Five quantum particles joined as a network of 6 bonds: bounds from springs

Five distinguishable particles of mass 1, except that number 1 has mass 2, move in the three-dimensional continuum at zero total momentum. They are bonded along 12, 23, 24, 25, 34, 35, and H = Σpᵢ²/2mᵢ + Σ_bonds v(r), with ħ = 1. Bound the ground-state energy E for v = −1/r and v = r^(3/2).

Bounds are rounded outwards (lower ones down, upper ones up), and the constants in their formulas in the safe direction. Percentages come from the printed numbers.

If the kinetic energy is at least Σap², with each p conjugate to its bond, then E is at least the sum of the lowest levels e(a) of ap² + v. The naive split divides each particle's 1/2m equally among its bonds. Any springs kr²/2 on the bonds give a split that wastes nothing: if their ground state has ⟨r²⟩ = (3/2)D on a bond, then a = kD²/2 and p = Σₗ⟨rₗ·r⟩pₗ/⟨r²⟩ (optimized Hall–Post). In the tables D, a and e are rounded down in turn, and sums count each bond of a row. For k = 1 the normal modes' z = ω² solve (z − 2)(z − 4)(2z² − 11z + 6) = 0, and are 0.614, 2, 4, 4.89, so Σω = ΣD ≈ 6.41.
bonds | naive a | D | a
12 | 1/4 + 1/8 = 3/8 | 1.0795053 | 0.5826658
23 | 1/8 + 1/6 = 7/24 | 0.9715018 | 0.4719078
24, 25 | 1/8 + 1/4 = 3/8 | 1.0750552 | 0.5778718
34, 35 | 1/6 + 1/4 = 5/12 | 1.1035533 | 0.6089149

For v = −1/r, scaling gives e(a) = −0.25/a. The best springs obey k ∝ 1/D^(3/2), solved by iteration (0.04 s) and rounded.
bond | naive e | e at k = 1 | tuned k | D | a | e
12 | −0.6667 | −0.4291 | 0.79 | 1.2088 | 0.5771 | −0.4333
23 | −0.8572 | −0.5298 | 1 | 1.0326 | 0.5331 | −0.4690
24 (×2) | −0.6667 | −0.4327 | 0.8 | 1.1953 | 0.5714 | −0.4376
34 (×2) | −0.6000 | −0.4106 | 0.76 | 1.2380 | 0.5824 | −0.4293
Summing over bonds gives E ≥ −4.0573 (naive), −2.6455 (k = 1) and −2.6361 (tuned k). Parabolas α + 0.0729 kr²/2 that touch v lie above it, so envelope theory gives Σα + (3/2)Σω ≤ −3.5129 + 8.6732 × √0.0729, and E ≤ −1.1711. A Gaussian with variances sD has ⟨H⟩ ≤ 2.1683/s − 4.4045/√s, so E ≤ −2.2367 at s = 0.969. Write it as exp(−ρ²/4s). Any function of this hyperradius ρ sees at most −0.72277∇² − 14.280/ρ in 12 dimensions, the operator that reproduces those terms, so E ≤ −2.3316. A sum of 50 Gaussians reaches −2.4807 (7.2 s).
Thus −2.6361 ≤ E ≤ −2.4807. Relative to the best upper bound, the three splits fall short by 64%, 6.6% and 6.3%, and the envelope misses by 53%. Tuning the springs closes 6% of the gap left at k = 1.

For v = r^(3/2), scaling gives e(a) ≥ 2.70809 a^(3/7). The best springs obey k ∝ 1/D^(1/4), solved by iteration (0.04 s) and rounded.
bond | naive e | e at k = 1 | tuned k | D | a | e
12 | 1.778 | 2.148466 | 0.97 | 1.0954909 | 0.5820486 | 2.147490
23 | 1.597 | 1.962852 | 1 | 0.9791639 | 0.4793809 | 1.976113
24 (×2) | 1.778 | 2.140872 | 0.97 | 1.0898648 | 0.5760855 | 2.138034
34 (×2) | 1.860 | 2.189425 | 0.97 | 1.1185478 | 0.6068073 | 2.186174
Summing over bonds gives E ≥ 10.651 (naive), 12.771912 (k = 1) and 12.772019 (tuned k). Parabolas α + 1.43 kr²/2 that touch v lie above it, so envelope theory gives Σα + (3/2)Σω ≤ 1.870 + 9.490 × √1.43, and E ≤ 13.219. A Gaussian with variances sD has ⟨H⟩ ≤ 2.37230/s + 13.6828 s^(3/4), so E ≤ 12.7825 at s = 0.433. Functions of its hyperradius see at most −0.790767∇² + 2.15514 ρ^(3/2) in 12 dimensions, so E ≤ 12.7791. A sum of 50 Gaussians reaches 12.7753 (4.3 s).
Thus 12.772019 ≤ E ≤ 12.7753. Relative to the best upper bound, the three splits fall short by 17%, 0.027% and 0.026%, and the envelope misses by 3.5%. Tuning the springs closes 3% of the gap left at k = 1.